Testing twelve moments of four fermion modes

The c are fermion operators, and n = c†c. Does any state have these means?
  (a) ⟨n₁⟩ = 0.5, ⟨n₂⟩ = 0.5, ⟨n₃⟩ = 0.4, ⟨n₄⟩ = 0.5, ⟨n₁n₂⟩ = 0.1, ⟨n₁n₄⟩ = 0.4, ⟨n₂n₃⟩ = 0.3, ⟨c†₁c₃⟩ = 0.2, ⟨c†₂c₄⟩ = 0.1, ⟨n₁c†₂c₄⟩ = 0.2, ⟨n₂c†₁c₃⟩ = 0.2, ⟨c†₁c†₄c₃c₂⟩ = −0.4
  (b) ⟨n₁⟩ = 0.15, ⟨n₂⟩ = 0.75, ⟨n₃⟩ = 0.1, ⟨n₄⟩ = 0.6, ⟨n₁n₂⟩ = 0.05, ⟨n₁n₄⟩ = 0.05, ⟨n₂n₃⟩ = 0.1, ⟨c†₁c₃⟩ = −0.05, ⟨c†₂c₄⟩ = −0.05, ⟨n₁c†₂c₄⟩ = 0.15, ⟨n₂c†₁c₃⟩ = 0, ⟨c†₁c†₄c₃c₂⟩ = 0.2
  (c) ⟨n₁⟩ = 0.15, ⟨n₂⟩ = 0.7, ⟨n₃⟩ = 0.3, ⟨n₄⟩ = 0.85, ⟨n₁n₂⟩ = 0.05, ⟨n₁n₄⟩ = 0.05, ⟨n₂n₃⟩ = 0.05, ⟨c†₁c₃⟩ = 0.05, ⟨c†₂c₄⟩ = −0.15, ⟨n₁c†₂c₄⟩ = −0.05, ⟨n₂c†₁c₃⟩ = 0.05, ⟨c†₁c†₄c₃c₂⟩ = 0.05
  (d) ⟨n₁⟩ = 0.42, ⟨n₂⟩ = 0.82, ⟨n₃⟩ = 0.34, ⟨n₄⟩ = 0.42, ⟨n₁n₂⟩ = 0.32, ⟨n₁n₄⟩ = 0.02, ⟨n₂n₃⟩ = 0.18, ⟨c†₁c₃⟩ = −0.2, ⟨c†₂c₄⟩ = −0.04, ⟨n₁c†₂c₄⟩ = 0.08, ⟨n₂c†₁c₃⟩ = −0.24, ⟨c†₁c†₄c₃c₂⟩ = 0.06

(a) For A = x₁·c†₁c†₂ + x₂·c†₁c†₄ + x₃·c†₂c†₃ with real x, every state has ⟨A†A⟩ = xᵀMx ≥ 0 (the Q condition). Here Mᵢⱼ is the real part of ⟨Oᵢ†Oⱼ⟩, for the operators O in A. The given means are real, so the adjoint of each operator has the same mean:
  M₁₁ = 1 − ⟨n₁⟩ − ⟨n₂⟩ + ⟨n₁n₂⟩; M₁₂ = −⟨c†₂c₄⟩ + ⟨n₁c†₂c₄⟩; M₁₃ = ⟨c†₁c₃⟩ − ⟨n₂c†₁c₃⟩
  M₂₂ = 1 − ⟨n₁⟩ − ⟨n₄⟩ + ⟨n₁n₄⟩; M₂₃ = ⟨c†₁c†₄c₃c₂⟩
  M₃₃ = 1 − ⟨n₂⟩ − ⟨n₃⟩ + ⟨n₂n₃⟩
With the given numbers, M = [[0.1, 0.1, 0], [0.1, 0.4, −0.4], [0, −0.4, 0.4]]. No principal 2 × 2 minor is negative. Completing squares,
  10xᵀMx = (x₁ + x₂)² + 4(−x₂ + x₃)² − x₂².

The squared forms are independent, so a negative coefficient makes xᵀMx negative for some x, and no state has these means. For example, A = c†₁c†₂ − c†₁c†₄ − c†₂c†₃ demands 3 − 2⟨n₁⟩ − 2⟨n₂⟩ − ⟨n₃⟩ − ⟨n₄⟩ − 2⟨c†₁c₃⟩ + 2⟨c†₂c₄⟩ + ⟨n₁n₂⟩ + ⟨n₁n₄⟩ + ⟨n₂n₃⟩ − 2⟨n₁c†₂c₄⟩ + 2⟨n₂c†₁c₃⟩ + 2⟨c†₁c†₄c₃c₂⟩ ≥ 0, but 3 − 2·0.5 − 2·0.5 − 0.4 − 0.5 − 2·0.2 + 2·0.1 + 0.1 + 0.4 + 0.3 − 2·0.2 + 2·0.2 + 2·(−0.4) = −0.1.

(b) With the given numbers, M = [[0.15, 0.2, −0.05], [0.2, 0.3, 0.2], [−0.05, 0.2, 0.25]]. Completing squares,
  20xᵀMx = (1/3)(3x₁ + 4x₂ − x₃)² + (2/3)(x₂ + 8x₃)² − 38x₃².

No state has these means: A = c†₁c†₂ − c†₁c†₄ + c†₂c†₃ demands 3 − 2⟨n₁⟩ − 2⟨n₂⟩ − ⟨n₃⟩ − ⟨n₄⟩ + 2⟨c†₁c₃⟩ + 2⟨c†₂c₄⟩ + ⟨n₁n₂⟩ + ⟨n₁n₄⟩ + ⟨n₂n₃⟩ − 2⟨n₁c†₂c₄⟩ − 2⟨n₂c†₁c₃⟩ − 2⟨c†₁c†₄c₃c₂⟩ ≥ 0, but 3 − 2·0.15 − 2·0.75 − 0.1 − 0.6 + 2·(−0.05) + 2·(−0.05) + 0.05 + 0.05 + 0.1 − 2·0.15 − 2·0.2 = −0.2.

(c) With the given numbers, M = [[0.2, 0.1, 0], [0.1, 0.05, 0.05], [0, 0.05, 0.05]]. Completing squares,
  20xᵀMx = (x₂ + x₃)² + (2x₁ + x₂)² − x₂².

No state has these means: A = c†₁c†₂ − 2c†₁c†₄ + c†₂c†₃ demands 6 − 5⟨n₁⟩ − 2⟨n₂⟩ − ⟨n₃⟩ − 4⟨n₄⟩ + 2⟨c†₁c₃⟩ + 4⟨c†₂c₄⟩ + ⟨n₁n₂⟩ + 4⟨n₁n₄⟩ + ⟨n₂n₃⟩ − 4⟨n₁c†₂c₄⟩ − 2⟨n₂c†₁c₃⟩ − 4⟨c†₁c†₄c₃c₂⟩ ≥ 0, but 6 − 5·0.15 − 2·0.7 − 0.3 − 4·0.85 + 2·0.05 + 4·(−0.15) + 0.05 + 4·0.05 + 0.05 − 4·(−0.05) − 2·0.05 − 4·0.05 = −0.15.

(d) With the given numbers, M = [[0.08, 0.12, 0.04], [0.12, 0.18, 0.06], [0.04, 0.06, 0.02]]. Completing squares,
  50xᵀMx = (2x₁ + 3x₂ + x₃)².

No square has a negative coefficient, which proves nothing by itself. But the means are those of 4|1100⟩ + 2|1010⟩ + |1001⟩ + 3|0110⟩ + 4|0101⟩ + 2|0011⟩ (created in the order of the modes), of squared norm 50.